Electron capture from He⁺ (n = 2) into V²²⁺ (n = 16)

An electron in ℝ³ has H = −½Δ − 23/r_A − 2/r_B in atomic units, with A and B fixed R apart. In ξ = (r_A+r_B)/R and η = (r_B−r_A)/R, the level 17vσ of VHe²⁴⁺ has axial angular momentum m = 0, no node in ξ and 16 nodes in η, and 18wσ has one more in η (the names are those of the united atom). How close do their energies E come for 35 ≤ R ≤ 45?

Bounds are rounded outwards (lower ones down, upper ones up). Percentages and the tables' bounds on the gap come from the printed numbers.

A's n = 16 parabolic state with n₁ = 0, n₂ = 15 has E ≈ −1.033 − 2/R − 720/(23R²) − 529.9/R³, and B's n = 2 state with n₂ = 1 has E ≈ −1/2 − 23/R − 69/(2R²) − 69/(2R³). To order 1/R these uncertified curves meet at 21/(273/512) = 39.4, and with all their terms at 38.9. Their combinations have 15 + 1 = 16 or 17 nodes in η.

With E = −2p²/R², 2r_Ar_B(H−E) is the sum of X = −∂(ξ²−1)∂ + p²(ξ²−1) − 25Rξ on ξ > 1 and Y = −∂(1−η²)∂ + p²(1−η²) − 21Rη on |η| < 1. Both levels use X's lowest eigenvalue α, with Y's 17th or 18th β. Those never coincide, so 17vσ and 18wσ can't cross. As α + β grows with p and vanishes at a level, the level is above a trial energy exactly when α + β > 0 there. On Laguerre and Legendre series, X and Y are diagonal plus a sum of squares. Dropping the squares beyond a cut gives exact floors under α and β, and zeroing the coefficients beyond it gives ceilings.
At R = 38.379 and p = 28.784, 17vσ has α ≤ −920.505 and β ≤ 920.484, so α + β ≤ −0.021, and 18wσ has α ≥ −920.506 and β ≥ 920.511, so α + β ≥ 0.005. In Y, 828.5(1−η²) − 806.0η crests at η = −0.49 with the value 1024.5, 104.0 above 17vσ's β ≈ 920.5, so the electron has to tunnel from B to A.

At 38.379, cuts at N Laguerre and L Legendre terms give:
N | L | 17vσ | 18wσ | apart by at least | time
3 | 39 | [−1.44, −1.12] | [−1.27, −1.08] | overlap | 40 ms
3 | 42 | [−1.168, −1.124] | [−1.160, −1.114] | overlap | 40 ms
4 | 46 | [−1.12599, −1.12500] | [−1.12506, −1.12467] | overlap | 50 ms
4 | 50 | [−1.125087, −1.125042] | [−1.124993, −1.124955] | 0.000049 | 50 ms
5 | 50 | [−1.1250466, −1.1250427] | [−1.1249595, −1.1249557] | 0.0000832 | 50 ms
5 | 54 | [−1.1250439, −1.1250434] | [−1.1249569, −1.1249564] | 0.0000865 | 50 ms

From 35 to 45 the two trade places. The last column has each one's probability (uncertified) of being on B's side of the crest in Y's potential.
R | 17vσ | 18wσ | gap ≤ | on B
35 | [−1.189, −1.188] | [−1.144, −1.143] | 0.046 | >0.99, <0.01
38.36 | [−1.12534, −1.12533] | [−1.12508, −1.12507] | 0.00027 | 0.97, 0.03
38.373 | [−1.12513, −1.12512] | [−1.12501, −1.12500] | 0.00013 | 0.83, 0.17
38.379 | [−1.12504344, −1.12504343] | [−1.12495649, −1.12495648] | 8.70×10⁻⁵ | 0.50, 0.50
38.385 | [−1.12500, −1.12499] | [−1.12488, −1.12487] | 0.00013 | 0.17, 0.83
38.4 | [−1.12492, −1.12491] | [−1.12464, −1.12463] | 0.00029 | 0.02, 0.98
45 | [−1.103, −1.102] | [−1.030, −1.029] | 0.074 | <0.01, >0.99

A table says nothing between its rows, but the product RE falls as R grows, by the virial theorem. So on a stretch [x, y] the gap is at least (y × 18wσ's floor at y − x × 17vσ's ceiling at x)/y. For instance,
on [42.4, 45], (42.4×1.11 − 45×1.03)/45 ≥ 0.0158;
on [40.8, 42.4], (40.8×1.115 − 42.4×1.064)/42.4 ≥ 0.00892;
on [39.83, 40.8], (39.83×1.119 − 40.8×1.087)/40.8 ≥ 0.00539;
on [38.3805, 38.3822], (38.3805×1.125028 − 38.3822×1.124918)/38.3822 ≥ 6.01×10⁻⁵;
on [38.379, 38.3805], (38.379×1.125043 − 38.3805×1.12494)/38.3805 ≥ 5.90×10⁻⁵;
on [38.3775, 38.379], (38.3775×1.12506 − 38.379×1.124957)/38.379 ≥ 5.90×10⁻⁵;
on [38.3757, 38.3775], (38.3757×1.125083 − 38.3775×1.124972)/38.3775 ≥ 5.82×10⁻⁵;
on [36.1, 37.11], (36.1×1.166 − 37.11×1.132)/37.11 ≥ 0.00226;
on [35, 36.1], (35×1.188 − 36.1×1.137)/36.1 ≥ 0.0148.
33 stretches prove a gap of at least 5.00×10⁻⁵, 51 stretches (3.0 s) prove 8.00×10⁻⁵, and 87 stretches (5.5 s) prove 8.55×10⁻⁵. So the least gap is in [8.55×10⁻⁵, 8.70×10⁻⁵], which fixes it to 1.8%; its top end is 0.017% of He⁺'s n = 2 binding energy.

The slopes of the two series differ by 21/R² + 6.39/R³ − 1486/R⁴ = 0.0137 at R = 38.4. With that, Landau–Zener theory (no bound) gives even odds of capture in one passage at the radial speed π(8.70×10⁻⁵)²/(2 ln 2 × 0.0137) = 1.3×10⁻⁶.